The spin of three strongly repelling electrons on a seven-site cluster with 10 bonds

The seven sites have one orbital each, and the 10 bonds are 1–2–…–7, 1–5, 2–5, 3–5 and 5–7. The Hamiltonian is H = −t Σ hᵢⱼ + U Σ nᵢ↑nᵢ↓, where hᵢⱼ = Σσ (c†ᵢσ cⱼσ + h.c.) hops along a bond. Here t = −1, so energies are in units of |t|.

This finite Hubbard model holds three electrons, and E(S) is its lowest energy with total spin S. Which spin does the ground state have at large U, and from which U on can that be proved?

Each U that suffices for the proof is rounded up, as are bounds marked ≤, and any U up to which a trial state wins is rounded down. Ratios and percentages come from the printed numbers.

The one-electron levels are −1.9188, −1.6180, −1, −0.5345, 0.6180, 1.1980 and 3.2554. The fully polarized state fills the lowest three, for an energy of −4.5368 at any U. Let T be the hopping, P project on states with no doubly occupied site, and Q = 1 − P. At U = ∞ only PTP is left.

S | multiplets in P | in Q | lowest of T | lowest of PTP
1/2 | 70 | 42 | −5.4556 | −4.3521
3/2 | 35 | 0 | −4.5368 | −4.5368

The quartet wins at U = ∞, and since that state feels no repulsion, its energy E* ≈ −4.5368 is an upper bound at every U. For another spin, let γ be the height of PTP above E*, and κ the depth of T below E*, so that Q(H − E*)Q ≥ U − κ. With B = QTP, the Schur complement shows that this spin lies above E* once U > κ + ‖B(PTP − E*)⁻¹B†‖, and more crudely once U > κ + ‖B‖²/γ. For S = 1/2 the crude value is about 0.9188 + 15.82/0.1847. Keeping all of QHQ gives the exact U at which the spin passes E*. Each value is rounded up and verified (0.02 s in all), and covers every larger U.

S | κ | γ | ‖B‖² | U that suffices: crude | with the resolvent | with all of QHQ
1/2 | 0.9188 | 0.1847 | 15.82 | 86.6 | 6.86 | 3.04

So the ground state is a quartet for every U ≥ 3.04. The crude test asks for 28 times that, and the resolvent for 2.3 times. Trial states show where full polarization fails. Moving the top electron to the lowest orbital with its spin reversed gains 0.9188, and costs U times the double occupancy Σ⟨nᵢ↑⟩⟨nᵢ↓⟩ = 2×0.2428×0.1046 + 2×0.3858×0.0240 + 0.6015×0.6015 + 2×0.0706×0.0706 ≈ 0.441. A Gutzwiller factor g on the doubly occupied amplitudes trades one for the other.

g | ⟨T⟩ − E* ≤ | double occupancy ≤ | beats E* for U <
1 | −0.9187 | 0.44114 | 2.08
0.7 | −0.7439 | 0.27891 | 2.66
0.5 | −0.3563 | 0.16482 | 2.16
0.3 | 0.3136 | 0.06633 | never

The best state with one reversed spin beats E* up to U = 3.03. The threshold for full polarization therefore lies between 3.03 and 3.04. The table's best Gutzwiller state gets to 88% of the latter. Uncertified values of E(S) − E*, for the spins that depend on U, are:

U | S = 1/2
0.5 | −0.711
1 | −0.528
2 | −0.230
5 | 0.112
10 | 0.140

Other electron numbers N < 7 go the same way. Near ties at U = ∞ are left undecided.

N | E* | other S | κ | γ | ‖B‖² | U with the resolvent | with all of QHQ
2 | −3.5368 (S = 1) | 0 | 0.3008 | 0.3396 | 15.21 | 4.69 | 0.86
4 | −5.0714 (S = 2) | 0 | 2.0022 | 0.4482 | 20.17 | 10.3 | 5.67
4 | the same | 1 | 1.3842 | 0.1081 | 16.24 | 26.1 | 22.4
5 | −4.4533 (S = 5/2) | 1/2 | 3.6203 | 0.1156 | 20.80 | 80.4 | 75.1
5 | the same | 3/2 | 2.5368 | 0.0453 | 16.00 | 98.9 | 94.6
6 | −3.255 (S = 1, 2 or 3, within 0.01) | – | – | – | – | – | –